Magnetization steps of spins 1 on a ring of 6 diamonds

All 18 sites have spin s = 1. H = Σ J Sᵢ·Sⱼ over 30 bonds:
J = 3 on 2–3, 5–6, 8–9, 11–12, 14–15, 17–18
J = 1 on 1–2, 1–3, 1–17, 1–18, 2–4, 3–4, 4–5, 4–6, 5–7, 6–7, 7–8, 7–9, 8–10, 9–10, 10–11, 10–12, 11–13, 12–13, 13–14, 13–15, 14–16, 15–16, 16–17, 16–18
Bound the lowest energy E(S) of each total spin. With M the total Sᶻ, which M are provably the ground state's in H − hM?

Bounds on E(S) are rounded outwards (lower ones down, upper ones up). Gaps, steps and percentages come from the printed numbers.

The polarized state has E(18) = 24×1 + 6×3 = 42. A magnon Σ uᵢS⁻ᵢ lowers this by ε if εuᵢ = Σⱼ J sⱼ(uᵢ − uⱼ). Here Σⱼ J sⱼ is 4 on {1,4,7,10,13,16} and 5 on {2,3,5,6,8,9,11,12,14,15,17,18}, which leads to ε(ε − 2)(ε − 4)(ε − 6)(ε − 8)⁶(ε² − 6ε + 2)²(ε² − 6ε + 6)² = 0. The largest ε is 8 (6-fold). With each spin split into 2s spins 1/2, magnons are bosons whose hard cores and SᶻSᶻ repulsion (J > 0) only raise the energy, so E(18 − k) ≥ 42 − 8k, and ε is the saturation field. A mode with this ε has u = 1 on {2} and −1 on {3}, and 0 elsewhere. Others live on {5,6}, {8,9}, {11,12}, {14,15} and {17,18}. No bond joins these sets, so the bound is attained for k ≤ 6, and M jumps by at least 6 at h = 8.

For S = 6, split H − 2M into solvable pieces and their symmetry images, whose minima add up to a lower bound. S(A) sums the spins on the sites A, and a ⊗ b → c gives the sizes of two spins and of their sum. M′ is a piece's own M:
  S₂·S₃ is least at 1 ⊗ 1 → 0: −2; likewise S₅·S₆, S₈·S₉, S₁₁·S₁₂, S₁₄·S₁₅ and S₁₇·S₁₈
  0.5 S(1,2,3)² − M′ is least at spin 0: 0.5×0 − 1×0 = 0 [12 images]
Bonds in several pieces get their full J: 3×1 = 3 on 2–3 (and bonds equivalent by symmetry). The pieces' fields total 2×1 = 2 on every site. Subtract the squares' s(s+1) terms, 36. The sum is −6×2 − 36 = −48, so at M = S, E(S) ≥ −48 + 2S.

A moment bound minimizes ⟨H⟩ requiring only ⟨O†O⟩ ≥ 0 for spin polynomials O of a given degree (at degree 3, scalars and vectors on connected sites), and that S² acts as S(S+1) in the moments used. From degree 2 it also uses two facts about a sector's lowest state: ⟨[H, Sᵢ·Sⱼ×Sₖ]⟩ = 0, and ⟨[O, [H, O]]⟩ ≥ 0 for O = Σ c Sᵢ·Sⱼ. At S = 6 the sizes are 10 (<0.1 s), 303 (0.3 s) and 642 (0.6 s) moments. Certified bounds on E(S), with the pieces retuned for each S:
S | multiplets | magnons ≥ | pieces ≥ | degree 1 ≥ | degree 2 ≥ | degree 3 ≥ | trial ≤
17 | 17 | 34.000 | 34.000 | 9.761 | 32.749 | 33.942 | 34.000
16 | 153 | 26.000 | 26.000 | 2.676 | 23.999 | 25.902 | 26.000
15 | 951 | 18.000 | 18.000 | −3.909 | 15.749 | 17.886 | 18.000
14 | 4539 | 10.000 | 10.000 | −9.994 | 7.999 | 9.898 | 10.000
13 | 17,595 | 2.000 | 2.000 | −15.579 | 0.749 | 1.937 | 2.000
12 | 57,324 | −6.000 | −6.000 | −20.664 | −6.001 | −6.001 | −6.000
11 | 160,548 | −14.000 | −11.000 | −25.249 | −12.251 | −11.072 | −10.999
10 | 392,598 | −22.000 | −16.000 | −29.333 | −18.001 | −16.111 | −15.999
9 | 847,382 | −30.000 | −21.000 | −32.917 | −23.251 | −21.117 | −20.999
8 | 1,626,322 | −38.000 | −26.000 | −36.001 | −28.001 | −26.091 | −25.999
7 | 2,787,966 | −46.000 | −31.000 | −38.584 | −32.250 | −31.039 | −30.999
6 | 4,276,350 | −54.000 | −36.000 | −40.666 | −36.001 | −36.001 | −35.999
5 | 5,860,206 | −62.000 | −38.000 | −42.246 | −37.260 | −36.001 | −35.999
4 | 7,131,024 | −70.000 | −40.000 | −43.325 | −37.975 | −36.001 | −35.999
3 | 7,596,144 | −78.000 | −42.000 | −43.899 | −38.159 | −36.002 | −35.999
2 | 6,857,307 | −86.000 | −44.000 | −43.965 | −38.054 | −36.002 | −35.999
1 | 4,805,595 | −94.000 | −46.000 | −43.501 | −37.944 | −36.002 | −35.999
0 | 1,730,787 | −102.000 | −48.000 | −42.001 | −37.859 | −36.002 | −35.999

Relative to the spectrum's width, about 42 + 35.999 = 77.999, the worst gaps to the trial energies are 85% for magnons (at S = 0), 15% for pieces (at S = 0), 31% for degree 1 (at S = 17), 2.9% for degree 2 (at S = 9) and 0.15% for degree 3 (at S = 9).

M = S is lowest wherever its trial energy − hS is below the lower bound − hS′ of every other spin S′. That proves these steps below saturation:
  M = 6 between h = −35.999 + 36.001 = 0.002 and −31 + 35.999 = 4.999
  M = 12 between h = −6 + 11 = 5 and 2 + 6 = 8
The widest of these, at 1/3 of the full M, spans 62% of the saturation field. The table leaves M = 0, 1, 2, 3, 4, 5, 7, 8, 9, 10 and 11 undecided.